An atom without the Pauli principle: 24 bosons around a charge 24

In atomic units and in the continuum, 24 bosons of unit mass around a fixed charge 24 have H = Σ (pᵢ²/2 − 24/rᵢ) + Σ 1/rᵢⱼ, with 276 pairs. Bound the lowest energy E.

Final and intermediate bounds are rounded outwards (lower ones down, upper ones up). Gaps and percentages come from the printed numbers.

1. No repulsion. All 24 can be in 1s, so E ≥ −24·24²/2 = −6912.

2. Pair projections. Let Pᵢ project particle i on e^(−24r), outside which its energy is at least −72. Two particles in e^(−24r) have ⟨r₁₂⟩ = 35/384, so by Cauchy–Schwarz 1/rᵢⱼ ≥ (384/35)PᵢPⱼ. With n = Σ Pᵢ,
H ≥ −1728 − 216n + (192/35)n(n − 1).
Raising n lowers this while n < 315/16, so the worst n is 20: E ≥ −1728 − 4320 + 14592/7 = −27744/7 ≥ −3964.

3. Hulthén screening. With v = δ/(e^(δr) − 1), 24 bosons in the potential −24v have at least S = −12(24 − δ/2)² = −6912 + 288δ − 3δ². A cloud with potential Q(1/r − v) turns p²/2 − 24/r into Q/24 of the screened operator plus 1 − Q/24 of the bare one, and each is filled separately. The kernel w = 1/r − v has a positive Fourier transform (Mathieu's inequality), and w(0) = δ/2. So the w-energy of 24 unit charges and a central −Q, self-energies included, isn't negative: Σ 1/rᵢⱼ ≥ QΣ w(rᵢ) − (24 + Q²)δ/4. Here and below, the rows show the best Q from a scan of integers, and a few others.
Q = 12: E ≥ (1/2)S − (1/2)·6912 − (24/4 + 144/4)δ ≥ −6912 + 102δ − 1.5δ², at least −5178 for δ = 34.
Q = 16: E ≥ (2/3)S − (1/3)·6912 − (24/4 + 256/4)δ ≥ −6912 + 122δ − 2δ², at least −5052 for δ = 30.
Q = 24: E ≥ S − (24/4 + 576/4)δ ≥ −6912 + 138δ − 3δ², at least −5325 for δ = 23.

4. Onsager's inequality with a fitted potential. The kernel (1 − e^(−μr))/r < 1/r is positive definite, and completing its square about a potential u(r)/r with u(0) = 0 gives Σ 1/rᵢⱼ ≥ Σ u(rᵢ)/rᵢ − ½∫(u′² + u″²/μ²)dr − 12μ. Choose a positive orbital φ with the cusp 24, and read off the Φ = u/r that makes it the ground state of p²/2 − 24/r + Φ. The rows are at and near φ's optimized power.
For φ = y·e^(−13r) with y = 1/(1 + 11r), the level is −84.5 and Φ = 264y + 121y². Then u′ = 143y² + 242y³, u″ = −11(286y³ + 726y⁴) and dr = −dy/(11y²), so
∫u′² = (143²/3 + 143·121 + 0.8·121²)/11 ≤ 3258, ∫u″² = 11·(0.8·143² + 4·143·121 + 36·121²/7) ≤ 1770000,
and μ = 50 gives E ≥ −24·84.5 − 3258/2 − 1770000/(2·50²) − 600 = −4611.
For φ = y^2.2·e^(−8.6r) with y = 1/(1 + 7r), the level is −36.98 and Φ = 240.24y + 172.48y². Then u′ = 67.76y² + 344.96y³, u″ = −7(135.52y³ + 1034.88y⁴) and dr = −dy/(7y²), so
∫u′² = (67.76²/3 + 67.76·172.48 + 0.8·172.48²)/7 ≤ 5289, ∫u″² = 7·(0.8·67.76² + 4·67.76·172.48 + 36·172.48²/7) ≤ 1424000,
and μ = 50 gives E ≥ −24·36.98 − 5289/2 − 1424000/(2·50²) − 600 ≥ −4417.

5. A trial state. All 24 in e^(−ζr), where ⟨1/r₁₂⟩ = 5ζ/8, have ⟨H⟩ = 12ζ² − 576ζ + 345ζ/2. At ζ = 269/16, E ≤ −24·(269/16)²/2 = −217083/64 ≤ −3391.

Result: −3964 ≤ E ≤ −3391. Relative to the trial energy's rise above step 1, 3521, the gaps are 16.3% (pair projections), 47.2% (Onsager, Hulthén cloud) and 29.1% (Onsager, fitted orbital). The best product state has −3488 (uncertified), 476 above the lower bound and 97 below the upper. For the power 2.2, the terms in μ come to about 885, or 86.3% of that bound's gap of 1026.

Second case. 24 bosons of unit mass around a fixed charge 30 have H = Σ (pᵢ²/2 − 30/rᵢ) + Σ 1/rᵢⱼ, with 276 pairs.

1. No repulsion. All 24 can be in 1s, so E ≥ −24·30²/2 = −10800.

2. Pair projections. Let Pᵢ project particle i on e^(−30r), outside which its energy is at least −225/2. Two particles in e^(−30r) have ⟨r₁₂⟩ = 7/96, so by Cauchy–Schwarz 1/rᵢⱼ ≥ (96/7)PᵢPⱼ. With n = Σ Pᵢ,
H ≥ −2700 − 675n/2 + (48/7)n(n − 1).
Raising n lowers this while n < 1575/64, so the worst n is 24: E ≥ −2700 − 8100 + 26496/7 = −49104/7 ≥ −7015.

3. Hulthén screening. With v = δ/(e^(δr) − 1), 24 bosons in the potential −30v have at least S = −12(30 − δ/2)² = −10800 + 360δ − 3δ².
Q = 12: E ≥ (2/5)S − (3/5)·10800 − (24/4 + 144/4)δ ≥ −10800 + 102δ − 1.2δ², at least −8633 for δ = 42.
Q = 16: E ≥ (8/15)S − (7/15)·10800 − (24/4 + 256/4)δ ≥ −10800 + 122δ − 1.6δ², at least −8475 for δ = 38.
Q = 24: E ≥ (4/5)S − (1/5)·10800 − (24/4 + 576/4)δ ≥ −10800 + 138δ − 2.4δ², at least −8817 for δ = 29.

4. Onsager's inequality with a fitted potential. The kernel (1 − e^(−μr))/r < 1/r is positive definite, and completing its square about a potential u(r)/r with u(0) = 0 gives Σ 1/rᵢⱼ ≥ Σ u(rᵢ)/rᵢ − ½∫(u′² + u″²/μ²)dr − 12μ.
For φ = y^0.7·e^(−19.5r) with y = 1/(1 + 15r), the level is −190.125 and Φ = 362.25y + 133.875y². Then u′ = 228.375y² + 267.75y³, u″ = −15(456.75y³ + 803.25y⁴) and dr = −dy/(15y²), so
∫u′² = (228.375²/3 + 228.375·133.875 + 0.8·133.875²)/15 ≤ 4154, ∫u″² = 15·(0.8·228.375² + 4·228.375·133.875 + 36·133.875²/7) ≤ 3843000,
and μ = 70 gives E ≥ −24·190.125 − 4154/2 − 3843000/(2·70²) − 840 ≥ −7873.
For φ = y^1.3·e^(−17r) with y = 1/(1 + 10r), the level is −144.5 and Φ = 351y + 149.5y². Then u′ = 201.5y² + 299y³, u″ = −10(403y³ + 897y⁴) and dr = −dy/(10y²), so
∫u′² = (201.5²/3 + 201.5·149.5 + 0.8·149.5²)/10 ≤ 6154, ∫u″² = 10·(0.8·201.5² + 4·201.5·149.5 + 36·149.5²/7) ≤ 2680000,
and μ = 60 gives E ≥ −24·144.5 − 6154/2 − 2680000/(2·60²) − 720 ≥ −7638.
For φ = y³·e^(−9r) with y = 1/(1 + 7r), the level is −40.5 and Φ = 336y + 294y². Then u′ = 42y² + 588y³, u″ = −7(84y³ + 1764y⁴) and dr = −dy/(7y²), so
∫u′² = (42²/3 + 42·294 + 0.8·294²)/7 ≤ 11730, ∫u″² = 7·(0.8·42² + 4·42·294 + 36·294²/7) ≤ 3468000,
and μ = 70 gives E ≥ −24·40.5 − 11730/2 − 3468000/(2·70²) − 840 ≥ −8031.

5. A trial state. All 24 in e^(−ζr), where ⟨1/r₁₂⟩ = 5ζ/8, have ⟨H⟩ = 12ζ² − 720ζ + 345ζ/2. At ζ = 365/16, E ≤ −24·(365/16)²/2 = −399675/64 ≤ −6244.

Result: −7015 ≤ E ≤ −6244. Relative to the trial energy's rise above step 1, 4556, the gaps are 16.9% (pair projections), 49.0% (Onsager, Hulthén cloud) and 30.6% (Onsager, fitted orbital). The best product state has −6338 (uncertified). For the power 1.3, the terms in μ come to about 1092, or 78.3% of that bound's gap of 1394.